First hole band in a continuum model of twisted bilayer MoS₂ at 3°

Take a moiré period of 6.0 nm and a mass of 0.55 mₑ, rounded so that a wave p = (h, j), in reciprocal vectors 60° apart, costs 101|p|² = 101(h² + hj + j²) meV. Summing over g = (1, 0), (−1, 1), (0, −1), and with illustrative couplings, one valley's holes see −10 Σ cos(g·r + 108°) in layer 1 and −10 Σ cos(g·r − 108°) in layer 2. Tunnelling out of layer 2 multiplies by −13 Σ exp(iq·r), over q = (−1/3, −1/3), (2/3, −1/3), (−1/3, 2/3). Bloch vector k has p = k + G + K in layer 1 and k + G − K in layer 2, with K = (1/3, 1/3). G is any reciprocal vector. With bands E₁(k) ≤ E₂(k) ≤ …, bound the first one's width W and the gap Δ = min E₂ − max E₁, and test whether the band is topological.

Bounds not marked as approximate are rounded outwards (lower ones down, upper ones up), scaled squared distances up and margins down. Percentages and bounds on W and Δ come from the printed numbers.

The potential is at least −29.4 and the tunnelling at most 39 in norm, so H ≥ 101|p|² − 68.4. Using that on the waves beyond a cutoff, in the Schur complement, gives a lower matrix to set against Ritz's. At Γ and ±K, combine each wave with its turns by 120°, which takes (1, 0) to (−1, 1), and by 240°, weighted by 1, ωᵐ and ω²ᵐ, with ω = exp(2πi/3). H conserves this rotation index m, and the waves with |p|² ≤ 1/3 give these small matrices:

k | m | layer: diagonal entry | size of coupling | lowest level ≤ | with more waves
Γ | 0 | 1: 101/3 − 10 cos 108° ≈ 36.76; 2: 101/3 − 10 cos 108° ≈ 36.76 | 26 | 10.8 | [9.8, 9.9]
Γ | 1 | 1: 101/3 − 10 cos 228° ≈ 40.36; 2: 101/3 − 10 cos 228° ≈ 40.36 | 13 | 27.4 | [23.6, 23.7]
Γ | 2 | 1: 101/3 − 10 cos 348° ≈ 23.89; 2: 101/3 − 10 cos 348° ≈ 23.89 | 13 | 10.9 | [10.6, 10.7]
K | 0 | 1: 101/3 − 10 cos 108° ≈ 36.76; 2: 0 | 13√3 | −10.6 | [−11.9, −11.8]
K | 1 | 1: 101/3 − 10 cos 348° ≈ 23.89 | – | 23.9 | [19.2, 19.3]
K | 2 | 1: 101/3 − 10 cos 228° ≈ 40.36 | – | 40.4 | [33.9, 34.0]

Inversion with the layers swapped gives −K the levels of K, with the same m. In the whole zone |k| ≤ 1/√3, and one lower matrix serves for all levels below 21 if the omitted waves lie higher:

waves | omitted waves at least | upper − lower for E₁ and E₂ at the corners
24 | 101(√(13/3) − 1/√3)² − 68.4 ≈ 160 | up to about 0.12
42 | 101(√(19/3) − 1/√3)² − 68.4 ≈ 311 | up to about 0.0010

The symmetry k → −k, the rotations and a mirror with complex conjugation leave 1/12 of the zone, a triangle with corners Γ = (0, 0), M = (1/2, 0) and K = (1/3, 1/3). Cut it into cells, and let μ ≤ E₁ be the lower matrix's least eigenvalue. For any point c, μ − 101|k − c|² is concave in k, so its least value at the corners bounds the whole cell. With rounded entries, four triangles give E₁ ≥ −12.4:

corners | μ there | c | 101 × squared distance to c | least difference
Γ, M, (1/6, 1/6) | 9.8, −9.4, −5.9 | (0.4, 0.05) | 18.5, 0.8, 4.2 | −10.2
(1/6, 1/6), (1/3, 1/12), K | −5.9, −8.5, −11.9 | (0.33, 0.28) | 5.9, 3.9, 0.4 | −12.4
(1/3, 1/12), (5/12, 1/6), K | −8.5, −10.8, −11.9 | (0.33, 0.28) | 3.9, 1.1, 0.4 | −12.4
(1/3, 1/12), M, (5/12, 1/6) | −8.5, −9.4, −10.8 | (0.43, 0.14) | 1.9, 1.5, 0.1 | −10.9

From above, freeze each cell's lowest state at its centre. Its energy is convex in k, so the corners prove E₁ ≤ 11.6:

corners | frozen state's energy there
Γ, (1/4, 0), (1/12, 1/12) | 11.6, −2.8, 2.1
(1/12, 1/12), (1/4, 0), (1/6, 1/6) | 1.9, −2.5, −5.2
(1/6, 1/6), M, K | −5.0, −6.4, −10.4
(1/4, 0), M, (1/6, 1/6) | −3.3, −8.4, −3.9

E₂ is bounded from below like E₁, after adding to the lower matrix a large multiple of the projector on the centre's lowest state, which has rank one. Conversely, E₁ ≤ −11.825 at K, E₁ ≥ 9.803 at Γ and E₂ ≤ 10.135 at M, so Δ ≤ 0.332 and W ≥ 21.628. The slack is the distance to that, as a share of it. Now bisect the worst cell repeatedly, each half keeping its parent's bound if that is better. Here the corner values and distances aren't rounded.

triangles, at most | min E₁ ≥ | max E₁ ≤ | min E₂ ≥ | W ≤ | slack | time
4 | −12.2 | 11.6 | 8.1 | 23.8 | 10% | 0.1 s
16 | −11.829 | 9.821 | 10.087 | 21.650 | 0.10% | 0.5 s
64 | −11.829 | 9.821 | 10.134 | 21.650 | 0.10% | 1.0 s

So 21.628 ≤ W ≤ 21.650 and 0.313 ≤ Δ ≤ 0.332 meV. The band is isolated, with Δ/W ≥ 0.014, and has m = 0, 0 and 0 at Γ, K and −K. Up to sign, their sum is the Chern number modulo 3, so that is a multiple of 3, perhaps zero.

As the bias (half of which is added to layer 1, and half taken from the last layer) varies from its 0 meV, these are the lowest state's m and the least margin by which it lies below the next:

bias | Γ | K | −K
0 | 0, by 0.70 | 0, by 31 | 0, by 31
5 | 0, by 0.63 | 0, by 34 | 0, by 27
15 | 2, by 0.44 | 0, by 43 | 0, by 20
40 | 2, by 4.1 | 0, by 63 | 0, by 5.9
80 | 2, by 7.7 | 0, by 89 | 1, by 4.4

So bands 1 and 2 touch at Γ between 5 and 15, and at −K between 40 and 80.